Ground-state bootstrap of a double well coupled to three harmonic modes

On the whole of ℝ⁴, with ħ = 1, H = ½(p_x² + p_y² + p_z² + p_w²) + V and
  V = 0.5(x² − 1)² + 0.25(y − x²/4)² + 0.5(z − x)² + 0.5(w − x²/2)².
Bound the ground energy E₀ on both sides.

Bounds, including derived ones, are rounded outwards (lower ones down, upper ones up). Widths and growth factors come from the printed numbers, and keep two significant digits.

Expanded, V = 0.640625x⁴ − 0.125x²y − 0.5x²w − 0.5x² − xz + 0.25y² + 0.5z² + 0.5w² + 0.5. The ground state is invariant under (x, z) → (−x, −z). The partial derivatives of V are
  V_x = 2.5625x³ − 0.25xy − xw − x − z
  V_y = −0.125x² + 0.5y
  V_z = −x + z
  V_w = −0.5x² + w
Stationarity, ⟨[H, O]⟩ = 0, gives
  O = xp_x: ⟨p_x²⟩ = (41⟨x⁴⟩ − 4⟨x²y⟩ − 16⟨x²w⟩ − 16⟨x²⟩ − 16⟨xz⟩)/16
  O = yp_y: ⟨p_y²⟩ = −0.125⟨x²y⟩ + 0.5⟨y²⟩
  O = zp_z: ⟨p_z²⟩ = −⟨xz⟩ + ⟨z²⟩
  O = wp_w: ⟨p_w²⟩ = −0.5⟨x²w⟩ + ⟨w²⟩
  O = p_y: −0.125⟨x²⟩ + 0.5⟨y⟩ = 0
  O = p_w: −0.5⟨x²⟩ + ⟨w⟩ = 0
So E₀ = ⟨ε⟩, with ε = 1.921875x⁴ − 0.3125x²y − 1.25x²w − x² − 2xz + 0.5y² + z² + w² + 0.5.

Every state has ⟨O†O⟩ ≥ 0, and the ground state also has ⟨O†[H, O]⟩ ≥ 0, as O cannot lower its energy. For O = ∂_x + W, with a polynomial W, these are ⟨P⟩ ≥ 0 and ⟨N⟩ ≥ 0, where
  P = xV_x + W² − W_x, N = ½V_xx − 2WV_x + 0.5|∇W|², and likewise in the other variables.

From below:
  O = ∂_x + 0.88x − 0.58z: P₁ = 2.5625x⁴ − 0.25x²y − x²w − 0.2256x² − 2.0208xz + 0.3364z² − 0.88
  O = ∂_y + 0.69y − 0.17x²: P₂ = 0.0289x⁴ − 0.3596x²y + 0.9761y² − 0.69
  O = ∂_z − 0.58x + 0.79z: P₃ = 0.3364x² − 1.9164xz + 1.6241z² − 0.79
  O = ∂_w + 0.98w − 0.49x²: P₄ = 0.2401x⁴ − 1.4604x²w + 1.9604w² − 0.98
  ε − 0.5P₁ − 0.5P₂ − 0.5P₃ − 0.5P₄ = 0.506125x⁴ − 0.0077x²y − 0.0198x²w − 1.0554x² − 0.0314xz + 0.01195y² + 0.01975z² + 0.0198w² + 2.17
This equals 1.58 + Σ vᵀGv, where the positive pivots of G's Gaussian elimination show that it is a sum of squares:
  v = (w, y, x², 1), G = [0.0198, 0, −0.0099, 0; 0, 0.01195, −0.00385, 0; −0.0099, −0.00385, 0.506125, −0.5347; 0, 0, −0.5347, 0.59], pivots ≈ 0.020, 0.012, 0.50, 0.018
  v = (z, x), G = [0.01975, −0.0157; −0.0157, 0.014], pivots ≈ 0.020, 0.0015
Hence E₀ ≥ 1.58.

Give weight 1 to x and weight 2 to y, z, w and each momentum. Both conditions, for all O up to a total weight, and stationarity, for products of two such O, form a semidefinite program in the moments. Its least and greatest ⟨H⟩ bound E₀, and its duals are checked exactly. The width between the bounds is relative to the zero-point energy, E₀ − min V ≈ 2.09.

constraints | free moments | lower | upper | width | seconds
⟨V⟩ with position moments only | 11 | 0 | none | — | 0.02
weight 2, without ⟨O†[H, O]⟩ ≥ 0 | 8 | 1.63 | none | — | 0.03
weight 2 (10 operators) | 8 | 1.63 | 2.30 | 0.32 | 0.05
weight 3 (18 operators) | 24 | 2.076 | 2.22 | 0.069 | 0.1
weight 4 (54 operators) | 66 | 2.092015 | 2.092078 | 3.0×10⁻⁵ | 2
weight 5 (90 operators) | 176 | 2.0920324 | 2.09203379 | 6.7×10⁻⁷ | 17

Trial states give E₀ ≤ 2.23 (Hartree product) and E₀ ≤ 2.0920355 (20 oscillator states a variable). The bootstrap's upper bound passes the first at weight 3.

With constraints left out at weight 4, each bound's distance from the opposite end of the best interval, [2.0920324, 2.09203379], grows by the factor in brackets:

restriction | lower | upper
momenta appear in no product | 2.064 (×1500) | 2.29 (×4300)
no product of two momenta | 2.09111 (×49) | 2.0953 (×72)
⟨O†O⟩ only without momenta | 2.027 (×3500) | 2.0952 (×69)
no O of weight 4 acts on x | 2.081 (×590) | 2.185 (×2000)
no O of weight 4 acts on y | 2.09191 (×6.6) | 2.09236 (×7.2)

The same constraints bound other means. The further columns are uncertified.

mean of | certified at weight 4 | a loose optimum at weight 2, without ⟨O†[H, O]⟩ ≥ 0 | Hartree product state
y | [0.13433, 0.13436] | 0.27 | 0.11
w | [0.26866, 0.26872] | 0.54 | 0.21
x² | [0.53733, 0.53744] | 1.07 | 0.42
y² | [0.72882, 0.72884] | 0.78 | 0.72
z² | [0.74067, 0.74081] | 1.18 | 0.50
w² | [0.59188, 0.59191] | 0.79 | 0.54
x²y² | [0.39963, 0.39972] | not fixed | 0.30
z²w² | [0.46275, 0.46286] | not fixed | 0.27
yw | [0.04449, 0.04452] | 0.14 | 0.022

The covariance of x² and y² is in [0.00792, 0.00811], so they are correlated. The variance of y is at least 0.71, so the dipole sum rule makes its polarizability at least 4 × 0.71² ≥ 2.016. The harmonic approximation min V + ½Σω, with min V ≈ 0 and ω ≈ 0.68, 0.81, 1, 2.55, gives 2.52, which is provably too high.